Temple's bound for He₄H₃¹⁰⁺ as an evenly spaced chain

Nuclei 1–7, of charges 1, 2, 2, 1, 2, 2, 1, are fixed on the z axis at 0, 0.6, 1.2, 1.8, 2.4, 3 and 3.6. An electron in ℝ³, at distances r₁, …, r₇ from them, has H = −½Δ − 1/r₁ − 2/r₂ − 2/r₃ − 1/r₄ − 2/r₅ − 2/r₆ − 1/r₇ in atomic units. We enclose its ground energy E from a trial function's mean ⟨H⟩ and variance σ².

Bounds are rounded outwards (lower ones down, upper ones up), and gaps come from the printed numbers. Each basis's ⟨H⟩ and Eckart's numerator are rounded up, and ρ and Eckart's denominator down.

The point group D∞h makes the sites within {1,7}, {2,6} and {3,5} equivalent. The distances, which the sums use unrounded, are
site | to 1 | to 2 | to 3 | to 4 | to 5 | to 6 | to 7 | others' charge/distance, summed | ⟨H⟩ in its 1s orbital
1 | 0 | 0.6 | 1.2 | 1.8 | 2.4 | 3 | 3.6 | 7.33 | −5.82
2 | 0.6 | 0 | 0.6 | 1.2 | 1.8 | 2.4 | 3 | 8.11 | −9.09
3 | 1.2 | 0.6 | 0 | 0.6 | 1.2 | 1.8 | 2.4 | 9.03 | −9.96
4 | 1.8 | 1.2 | 0.6 | 0 | 0.6 | 1.2 | 1.8 | 11.1 | −7.65

The ground state has no node, so the group leaves it unchanged, and all trial functions below are invariant too. If ρ is at most the next level of that symmetry, then ⟨(H−E)(H−ρ)⟩ ≥ 0, so E ≥ ⟨H⟩ − σ²/(ρ − ⟨H⟩) once ⟨H⟩ < ρ. Birman–Schwinger with N Sturmian shells on each of the 7 sites and a bounded tail certifies these floors under the first three such levels:
N | lowest | second | third | time
2 | −14.6 | −12.6 | −10.00 | 20 ms
4 | −11.7 | −9.09 | −6.23 | 20 ms
6 | −11.2 | −8.35 | −5.47 | 20 ms
8 | −11.1 | −8.16 | −5.32 | 30 ms
12 | −11.1 | −8.08 | −5.27 | 70 ms
20 | −11.03 | −8.054 | −5.248 | 0.5 s
So take ρ = −8.06.

As a first trial function u, add up
e^(−6rᵢ²) for i = 1,7;
−e^(−0.8rᵢ²) + 6e^(−6rᵢ²) for i = 2,6;
5e^(−0.8rᵢ²) + 10e^(−6rᵢ²) for i = 3,5;
−3e^(−0.8r₄²) + 6e^(−6r₄²).
With T = −½Δ and V = T − H, normalized u has ⟨T⟩ = 3.04, ⟨V⟩ = 13.84, ‖Tu‖² = 28.39, 2⟨Tu,Vu⟩ = 119.35 and ⟨V²⟩ = 218.96. So ⟨H⟩ is in [−10.80, −10.79] and σ² = ‖Hu‖² − ⟨H⟩² ≈ 28.39 − 119.35 + 218.96 − 116.63, from unrounded integrals, is at most 11.4, which gives E ≥ −10.80 − 11.4/2.73 ≥ −15.0.

Now give each site Gaussians with exponents 0.15×2.5ʲ, j = 0–31 for s, 1–10 for p, 1–6 for d and 2–4 for f, and keep their combinations of that symmetry; the interval integrals take 14 s. Temple uses the Ritz vector, and Lehmann's bound is Temple's maximized over the basis, which grows in j or in angular momentum, whichever gives the smaller σ². The split is the percentage of σ² within 0.05 of a site, from 0.05 to 0.5, and beyond 0.5 (uncertified).
basis | size | ⟨H⟩ | σ² ≤ | split | Temple | Lehmann | its gap/(−E)
s, j≤3 | 16 | −10.74 | 10.8 | 39/52/9 | −14.8 | −14.0 | 30%
s, j≤6 | 28 | −11.00 | 5.33 | 87/13/<1 | −12.9 | −12.5 | 14%
s, j≤10 | 44 | −11.015 | 1.11 | 88/11/1 | −11.40 | −11.35 | 3.0%
s, j≤15 | 64 | −11.0155 | 0.233 | 45/51/4 | −11.095 | −11.086 | 0.64%
sp, j≤15 | 94 | −11.0185 | 0.132 | 78/21/1 | −11.064 | −11.059 | 0.37%
sp, j≤20 | 114 | −11.0185 | 0.0411 | 29/67/4 | −11.033 | −11.031 | 0.11%
spd, j≤20 | 138 | −11.01906 | 0.0107 | 98/2/<1 | −11.0227 | −11.0226 | 0.032%
spd, j≤25 | 158 | −11.019062 | 0.00128 | 84/12/4 | −11.01950 | −11.01948 | 0.0038%
spd, j≤31 | 182 | −11.0190620 | 0.000300 | 31/53/16 | −11.019164 | −11.019151 | 0.00081%
spdf, j≤31 | 191 | −11.0190621 | 0.000287 | 31/53/16 | −11.019160 | −11.019148 | 0.00078%
In the last row Temple's bound is 0.000287/2.96 ≈ 9.7×10⁻⁵ under ⟨H⟩, and beats the Sturmian floor −11.03.

Raising the top exponent from 1.4×10⁷ to 1.3×10⁹ divides σ² by 8.4 and lifts Temple's bound by 0.0032, while the unrounded ⟨H⟩ moves by less than 10⁻⁹. A missing cusp costs variance in proportion to (charge × ψ)² at the site. The best ψ has |ψ| = 0.15 at {1,7}, |ψ| = 0.82 at {2,6}, |ψ| = 1.4 at {3,5} and |ψ| = 0.97 at {4}, which, counting every site, predicts shares of <1%, 24%, 71% and 4%; within 0.05 of the sites, the row spd, j≤20 has <1%, 25%, 70% and 4%.

Leaving out some of the 191 functions moves the two unrounded bounds as follows:
left out | ⟨H⟩ rises by | Lehmann falls by
j>10 | 2.6×10⁻⁵ | 0.29
exponents up to 0.375 | 7.3×10⁻⁶ | 3.6×10⁻⁵
p | 0.00023 | 0.0063
d | 0.00042 | 0.0073
f | 1.4×10⁻⁷ | 3.2×10⁻⁶
those on {1,7} | 0.00022 | 0.00081
those on {2,6} | 0.020 | 0.012
those on {3,5} | 0.061 | 0.80
those on {4} | 0.0039 | 0.0093

The second level's floor from N = 2, −12.6, is under E itself and can't serve as ρ. With ρ = −9.09 from N = 4, Temple's last gap would be 0.00015 in place of 9.7×10⁻⁵. Ignoring symmetry, ρ couldn't exceed the first excited level, about −10.156 (uncertified), which would widen the gap at least 3.4-fold. Lehmann's method with two levels under ρ = −5.25 gives E ≥ −11.019106. Its floor for the second level of this symmetry, with the second Ritz value, puts that level in [−8.04865, −8.04854], which is [2.97041, 2.97057] above E. By Eckart's inequality, at most (⟨H⟩ − E)/(ρ − E) ≤ 4.4×10⁻⁵/2.95 ≤ 1.5×10⁻⁵ of the last Ritz vector's squared norm lies outside the true state. Altogether −11.019106 ≤ E ≤ −11.0190621.